The dipole moment μ_z of BeAl⁺ from energy bounds alone

BeAl⁺ has a bond of 2.84 Å, with z pointing from Be to Al. Ĥ is the Coulomb Hamiltonian of 4 electrons in all 16 6-31G orbitals outside a frozen core of 12 electrons, where Hartree–Fock (RHF) fills 5σ² 6σ². Its rounded integrals define a finite-basis problem, not the continuum one. Energies are in mEh, with totals counted from E(RHF) = −256.232 Eh. The Fock levels are 5σ −640 (77% on Al), 6σ −485 (61% on Be), 7σ −173, 2π −173, 3π −87 (82% on Be), 8σ −25, 9σ 55, 4π 133, 10σ 141, 11σ 265, 5π 280 and 12σ 399. Percentages are uncertified weights of orbitals on atoms and, below, of vectors in excitations i → a of the RHF determinant (only the largest are listed).

ψ is the lowest of 1568 ¹A₁ states (in C₂v), and A is the dipole moment μ_z, Σqz over all charges q, about the centre of nuclear charge (in D). Operators are projected on these states. Enclose ⟨A⟩ in ψ from the concavity of the lowest energy of Ĥ + λA, using a sharp floor under the second level and these trial states, found anew at each λ in fixed orbitals: Ritz vectors in the Hartree–Fock determinant's Krylov spaces. Bounds are rounded outwards. Widths are taken from the printed bounds; other table entries, intermediate steps and diagnostics use unrounded values.

As exceptions, the worked example's bounds on ⟨A⟩, its δ, each λ* and ratios quoted in the text come from the printed numbers. The Ritz bound U is rounded up, and Temple's L down.

Shell by shell, RHF gives −11.231 (frozen electrons) − 2×0.344 (5σ) + 2×4.766 (6σ) ≈ −2.39. A's spectrum lies between A₋ = −48.5 and A₊ = 49.5. With ψ as a trial state, the lowest ¹A₁ level of Ĥ + λ(A + 2.4) obeys E₀(λ) ≤ E₀(0) + λ(⟨A⟩ + 2.4). So ⟨A⟩ is enclosed by a Ritz bound U ≥ E₀(0) and Temple's L = E − σ²/(β − E) ≤ E₀(±λ), where E and σ are a trial state's mean energy and spread. β is the second level (at λ = 0, 80% 6σ → 7σ) rounded down, and is proved by an untimed Cholesky factorization after lifting the lowest state. λ is in mEh per D.

Krylov 4 (4 functions) has U = −75.83. At λ = 5, L = −76.784 − 30.639²/(73 + 76.784) ≈ −83.06, so ⟨A⟩ ≥ −2.4 + (−83.06 + 75.83)/5 ≈ −3.9. At λ = −5, L = −89.743 − 47.894²/(94 + 89.743) ≈ −102.23, so ⟨A⟩ ≤ −2.4 + (−75.83 + 102.23)/5 ≈ 2.9.
λ | E | σ | β | L | ⟨A⟩
−20 | −204.68 | 95.4 | −57 | −266.30 | ≤ 7.2
−10 | −117.09 | 59.9 | 64 | −136.92 | ≤ 3.8
−5 | −89.74 | 47.9 | 94 | −102.23 | ≤ 2.9
−2 | −79.65 | 39.6 | 97 | −88.53 | ≤ 4.0
−1 | −77.44 | 36.8 | 95 | −85.30 | ≤ 7.1
0 | −75.83 | 34.2 | 93 | −82.77 | –
1 | −74.82 | 32.0 | 90 | −81.03 | ≥ −7.6
2 | −74.41 | 30.3 | 86 | −80.14 | ≥ −4.6
5 | −76.78 | 30.6 | 73 | −83.06 | ≥ −3.9
10 | −93.25 | 52.7 | 44 | −113.50 | ≥ −6.2
20 | −180.14 | 138 | −41 | −317.40 | ≥ −14.5

Summed over excited states, the uncertified curvature −E₀″(0) is χ = 2×6.91²/171 (80% 6σ → 7σ) + 2×2.74²/284 (39% 5σ → 7σ) + … ≈ 0.640. If the uncertainty δ = U − L(0) = 6.94 and χ stayed constant, ±λ would give a width of 2δ/λ + χλ, which is least, 6.0, at λ* = √(13.88/0.640) ≈ 4.7. Of the actual 6.8, rounding aside, about 48% comes from curvature, 40% from the errors of L and the rest from the error of U. Upper bounds E cannot replace L: doing so at λ = ±0.5 would claim [−1.24, −0.94], and miss the true −0.72.

For each trial space, trying round λ in a range set by λ*, the excitation gap and A's spread, and with the width in units of 1.67, the distance from RHF's −2.39 to the uncertified true −0.72:
trial | dimension | ms each | δ | λ* | best λ tried | lower | upper | width
RHF | 1 | <0.1 | 490 | 39 | ±10 | A₋ | A₊ | 59
Krylov 2 | 2 | 5 | 69 | 15 | ±10 | −16 | 14 | 18
Krylov 4 | 4 | 11 | 6.9 | 4.7 | ±5 | −3.9 | 2.9 | 4.1
Krylov 6 | 6 | 16 | 2.0 | 2.5 | ±2 | −2.2 | 1.2 | 2.0
Krylov 8 | 8 | 22 | 0.42 | 1.1 | ±1 | −1.5 | 0.1 | 0.96
Krylov 12 | 12 | 32 | 0.0089 | 0.17 | ±0.2 | −0.83 | −0.61 | 0.13
Krylov 16 | 16 | 42 | 0.00030 | 0.031 | ±0.02 | −0.740 | −0.696 | 0.026

From Krylov 4 to Krylov 16, δ shrinks 23000-fold and the width 150-fold. The RHF value, −2.3872, is first excluded by Krylov 6, and Krylov 16 proves that correlation in this space raises ⟨A⟩ by 1.647 to 1.692 D. ⟨A⟩ is negative, as Krylov 12 is the first to prove. Of the uncertified shift, 1.67, changes of occupation (chiefly 5σ −0.103, 6σ −0.200, 7σ +0.088, 2π +0.084 and 3π +0.074) supply 0.10. The other 1.57 is off-diagonal, A_pq times the density matrix, with its largest terms from 6σ–7σ (2×6.46×0.0889 ≈ 1.1), 7σ–8σ (2×8.28×0.0107 ≈ 0.18) and 2π–3π (4×5.65×0.00770 ≈ 0.17).

Varying Be–Al, with new orbitals, Krylov 16 gives:
Be–Al | RHF value | β − U | δ | λ | lower | upper
2.50 Å | −3.35 | 160 | 0.00052 | ±0.05 | −1.414 | −1.361
2.84 Å | −2.39 | 171 | 0.00030 | ±0.02 | −0.740 | −0.696
3.30 Å | −0.89 | 160 | 0.00034 | ±0.05 | 0.539 | 0.586
3.80 Å | 0.73 | 149 | 0.00035 | ±0.05 | 1.950 | 1.995
4.50 Å | 2.75 | 140 | 0.00030 | ±0.05 | 3.623 | 3.660

So ⟨A⟩ rises at each step from 2.50 Å to 4.50 Å, and it has opposite signs at 2.84 Å and 3.30 Å.